Six spin-polarized electrons on Haldane's sphere at 2l = 9 with V₁ and V₃ repulsion

N = 6 spin-polarized electrons share the 10 orbitals of one Landau level on a sphere, a finite shell with l = 9/2. That is the value 2l = (3/2) N of the conjugate Laughlin ν = 2/3 state. With n_m the number of pairs of angular momentum 2l − m (m odd), and Haldane's pseudopotentials V_m as coefficients,
H = n₁ + 0.5 n₃.
Bound the ground-state energy E.

After allowing for any numerical error, bounds are rounded outwards (lower ones down, upper ones up), and the certificate's constant down. Gaps come from the printed numbers, and the shares of the excess are rounded to sum to 100%.

The 5 numbers n_m ≥ 0 sum to 15. Spread evenly over the pair states they give 7.8333, the mean energy of all 210 states. The occupations 1100011110 of the L_z orbitals give E ≤ 6.9928. An unrestricted determinant (60 ms) gives E ≤ 6.8743. The best vector in 18 occupation states (10 ms) gives E ≤ 6.3936. Gaps to the best upper bound are given as shares of the 1.4397 gained below that mean.

Minimizing ⟨H⟩ over mean n_m, under conditions that every state obeys, bounds E from below. The rank-k density multipole has the square G_k = 6 + 2 Σ R_k(m) n_m ≥ 0, where the 6j symbol in R_k(m) = 10(−1)^m{9/2 9/2 9−m; 9/2 9/2 k} makes it a polynomial in x = (9 − m)(10 − m)/49.5 − 1: R₁ = x, R₂ = (99 x² + 2 x − 33)/64. The four holes form h_m = n_m − (1/5) w_m ≥ 0 pairs in a channel of w_m states, so n₁ ≥ 17/5, n₃ ≥ 13/5, n₅ ≥ 9/5 and so on.
With G₁ alone, the minimum 5.6538 has n₁ = 147/26 and n₅ = 243/26, where R₁ ≈ 0.455, −0.596 and G₁ = 0. Dually, with rounded multipliers, every V_m ≥ 0.5672 + 0.9519 R₁, and Σ R_k n_m ≥ −3, so E ≥ 15·0.5672 − 3·0.9519 ≥ 5.6523.
With G₁, …, G₄ alone, the minimum 5.9675 has n₁ ≈ 3.93, n₃ ≈ 4.08 and n₅ ≈ 6.99, where R₄ ≈ −0.434, 0.382, −0.408 and G₁ = G₄ = 0. Dually, again with rounded multipliers, every V_m ≥ 0.6078 + 0.9542 R₁ + 0.0960 R₄, so E ≥ 15·0.6078 − 3·1.0502 ≥ 5.9664.
With G₁, …, G₈ alone, the minimum 6.0785 has n₁ ≈ 4.32, n₃ ≈ 3.52, n₅ ≈ 6.70, n₇ ≈ 0.197 and n₉ ≈ 0.263, where R₈ ≈ −0.003, −0.087, −0.434, −0.182, 1.000 and G₁ = G₄ = G₇ = G₈ = 0.
Each row gives the bound, and the multipole that its minimum violates most, both from unrounded n_m.
conditions | E ≥ | gap | worst multipole | time
G_k, k ≤ 1 | 5.6538 | 51% | G₄ = −6.5 | <1 ms
G_k, k ≤ 2 | 5.6538 | 51% | G₄ = −6.5 | <1 ms
G_k, k ≤ 3 | 5.6538 | 51% | G₄ = −6.5 | <1 ms
G_k, k ≤ 4 | 5.9675 | 30% | G₈ = −0.80 | <1 ms
G_k, k ≤ 5 | 5.9675 | 30% | G₈ = −0.80 | <1 ms
G_k, k ≤ 6 | 5.9675 | 30% | G₈ = −0.80 | <1 ms
G_k, k ≤ 8 | 6.0785 | 22% | all ≥ 0 | <1 ms
all G_k, holes | 6.2468 | 10% | all ≥ 0 | <1 ms

A rounded certificate for the full linear program subtracts
0.477 G₁ + 0.048 G₄ + 0.229 h₇ + 0.25 h₉
from H, leaving the constant −2.871000 and pair energies ≥ 0.607743. So E ≥ 15·0.607743 − 2.871000 ≥ 6.2451. The best trial state's excess of 0.1485 over that sits, by unrounded values, in G₄ (63%), h₉ (31%) and h₇ (5%), with the other 1% in smaller terms. The unrounded certificate, which isn't printed, proves the stronger 6.2468.

For cubic O, O†O + OO† has no three-body part, so it constrains the n_m too. Its positivity for O = a†a†a† (T1: 9 blocks up to 2×2, 20 ms) gives 6.3066 (gap 6.0%). Adding O = a†a†a (T2: 13 blocks up to 5×5, 40 ms) gives 6.3874 (gap 0.43%). In all, 6.3874 ≤ E ≤ 6.3936, with the lower bound from the run with T2, whose own certificate isn't printed.

The mean n_m at each optimum, and the structure factor from all the unrounded n_m (uncertified):
m | x | spread evenly | linear program | + T1, T2 | best trial
1 | 0.45 | 5.67 | 4.64 | 4.41 | 4.34
3 | −0.15 | 4.33 | 3.21 | 3.95 | 4.10
5 | −0.60 | 3.00 | 5.95 | 5.21 | 5.14
7 | −0.88 | 1.67 | 1.00 | 1.04 | 1.03
9 | −1.00 | 0.33 | 0.20 | 0.39 | 0.38
G_k/6 for k = 1, …, 9, linear program: 0, 0.51, 1.06, 0, 0.57, 1.07, 0.24, 0.05, 0.49.
+ T1, T2: 0.00, 0.48, 0.98, 0.29, 0.50, 0.93, 0.18, 0.19, 0.45.
Best trial: 0.00, 0.45, 0.99, 0.33, 0.50, 0.91, 0.17, 0.20, 0.45.

With the same H and other fluxes:
2l | E ≥ | E ≤
7 | 8.7500 | 8.7501
8 | 7.4611 | 7.5556
9 | 6.3874 | 6.3936
10 | 5.5655 | 5.8102
The cusp E(8) + E(10) − 2E(9) lies between 0.2394 and 0.5910, so it is positive.